Two qubits with XX coupling, and two modes with transverse and longitudinal coupling

With Pauli matrices X, Y, Z and untruncated oscillators a and b, in units of a's quantum,
H = 1.5(Z₁ + Z₂) − 0.5X₁X₂ + a†a + 0.5b†b + 0.5X₁(a + a†) + 0.4(Z₁ + Z₂)(b + b†).
Bound the ground energy E from below, by sums of squares and by constraints on the ground state's moments.

Bounds are rounded outwards (lower ones down, upper ones up). Gaps and percentages come from the printed numbers, unless stated otherwise.

H is real and commutes with Z₁Z₂(−1)^(a†a). A Ritz state with up to 16 quanta gives E ≤ −4.34347263, which is S ≈ 1.30 below the uncoupled level at −3.041. Dropping the squares A†A with A = 0.5X₁ + a and 0.5A†A with A = 0.8(Z₁ + Z₂) + b leaves −0.89 + 1.5(Z₁ + Z₂) − 0.5X₁X₂ − 0.64Z₁Z₂, so E ≥ −4.5714, a gap of 0.18 S.

Any other squares A†A may be dropped too, if what remains acts on the qubits alone. Letting A combine a, a†, b, b† and qubit operators of the same symmetry gives −4.3542, closing 95% of that gap. Further terms in A, the best pair first, with the runners-up in brackets:
iY₁a and iY₁a†: −4.3465, 99% closed (in their place, the pair with iY₁b would reach about −4.3465 and that with iY₁Z₂b −4.3465).
Z₁b and Z₁b†: −4.34408, 99.7% closed (in their place, the pair with Z₁Z₂b would reach about −4.34429 and that with X₁Z₂a −4.34547).

Pruned and rounded, such a certificate is H = R + Σ Qᵢⱼvᵢ†vⱼ, with Q positive semidefinite and given by its lower triangle:
v = (X₁, iY₁Z₂, a, a†),
Q = [0.987; 0.951, 0.928; 0.304, 0.196, 0.956; 0.196, 0.196, 0, 0.044].
v = (Z₁, Z₂, X₁X₂, iX₁Y₂, iY₁X₂, Y₁Y₂, b, b†),
Q = [0.356; 0.293, 0.356; 0.035, 0.035, 0.374; −0.031, −0.094, −0.375, 0.411; −0.094, −0.031, −0.375, 0.348, 0.411; −0.035, −0.035, −0.373, 0.375, 0.375, 0.374; 0.398, 0.398, −0.017, −0.017, −0.017, 0.017, 0.499; 0.002, 0.002, 0.017, −0.017, −0.017, −0.017, 0, 0.001].
Expanding reproduces H's terms with oscillators, here up to adjoints:
X₁a: 0.304 + 0.196 = 0.5
Z₁b: 0.398 + 0.002 = 0.4
Z₂b: 0.398 + 0.002 = 0.4
a†a: 0.956 + 0.044 = 1
b†b: 0.499 + 0.001 = 0.5
iY₁Z₂a: −0.196 + 0.196 = 0
X₁X₂b: −0.017 + 0.017 = 0
iX₁Y₂b: 0.017 − 0.017 = 0
iY₁X₂b: 0.017 − 0.017 = 0
Y₁Y₂b: 0.017 − 0.017 = 0
What remains is R = −4.242 − 0.124(X₁X₂ + Y₁Y₂) − 0.126Z₁Z₂, whose lowest eigenvalue gives E ≥ −4.368. This short version closes 89% of the first gap.

Allowing every A that is linear in the oscillators is the same as minimizing ⟨H⟩ over moments of degree 2 with all ⟨A†A⟩ ≥ 0, and gives −4.343485. An eigenstate also has ⟨[H, O]⟩ = 0, which that optimum violates. Of the most violated cases, these four gain most, with shares from unrounded bounds:
[H, Z₂a²] = −X₁Z₂a − 2Z₂a² + iX₁Y₂a² has the mean 6.9e-4. Imposed alone, it closes under 1% of what is left.
[H, Z₁X₂a] = −0.5iY₁X₂ + iY₁a − Z₁X₂a + 3iZ₁Y₂a − i(Y₁X₂a² + Y₁X₂a†a) + 0.8i(Z₁Y₂ab + Z₁Y₂b†a) has the mean −6.0e-4. Imposed alone, it closes under 1% of what is left.
[H, iY₂a] = −0.5iX₁Y₂ + 3X₂a − iY₂a + X₁Z₂a + 0.8(X₂ab + X₂b†a) has the mean 6.0e-4. Imposed alone, it closes under 1% of what is left.
[H, X₂a] = −0.5X₁X₂ − X₂a + 3iY₂a + 0.8i(Y₂ab + Y₂b†a) has the mean −5.3e-4. Imposed alone, it closes under 1% of what is left.
A ground state has ⟨O†[H, O]⟩ ≥ 0 as well, since O cannot lower its energy. The cases that limit the fourth moments are
O = a²: ⟨X₁a†²a + 2a†²a²⟩ ≤ 0.
O = ab: ⟨0.4(Z₁a†b†a + Z₂a†b†a) + 0.5X₁a†b†b + 1.5a†b†ab⟩ ≤ 0.
O = b²: ⟨0.8(Z₁b†²b + Z₂b†²b) + b†²b²⟩ ≤ 0.

In the table O runs over the products whose commutator fits the degree, and ⟨Oᵢ†[H, Oⱼ]⟩ is a positive matrix. A row keeps the bound from a subset of its constraints if that came out higher.
constraints | moments | lower bound | gap/S | time
degree 2: squares | 65 | −4.343485 | 9.5e-6 | 10 ms
and [H, O] | 65 | −4.3434752 | 2.0e-6 | 20 ms
and O†[H, O] | 65 | −4.3434745 | 1.4e-6 | 40 ms
degree 4: squares alone | 291 | −4.343485 | 9.5e-6 | 0.2 s
and O†[H, O] for O = a², ab, b² | 291 | −4.34347267 | 3.1e-8 | 0.2 s
and [H, O] | 291 | −4.34347266 | 2.3e-8 | 0.3 s
and O†[H, O] | 291 | −4.34347266* | 2.3e-8 | 0.7 s
*Proved, but the solver was too inaccurate to tell whether these constraints give more.
Squares of degree 4 alone gain nothing, as their quartic terms cannot cancel. The solver's residuals are bounded with the ground state's ‖aᵏψ‖ ≤ 0.5ᵏ and ‖bᵏψ‖ ≤ 1.6ᵏ, which follow from taking those powers for O. Maximizing ⟨H⟩ under the last row's constraints gives E ≤ −4.3434725 with no trial state.

With ⟨H⟩ held below the Ritz bound, the sixth row encloses these moments of the equal mixture of ground states:
moment | first row's optimum (uncertified) | proved
⟨Z₁⟩ | −0.982 | [−0.9825, −0.9824]
⟨Z₂⟩ | −0.995 | [−0.9955, −0.9954]
⟨X₁X₂⟩ | 0.094 | [0.0935, 0.0936]
⟨X₁a⟩ | −0.084 | [−0.0842, −0.0841]
⟨Z₁b⟩ | −1.557 | [−1.5569, −1.5568]
⟨Z₂b⟩ | −1.576 | [−1.5758, −1.5757]
⟨a²⟩ | 0.042 | [0.0420, 0.0421]
⟨a†a⟩ | 0.008 | [0.0084, 0.0085]
⟨b†b⟩ | 2.504 | [2.5039, 2.5040]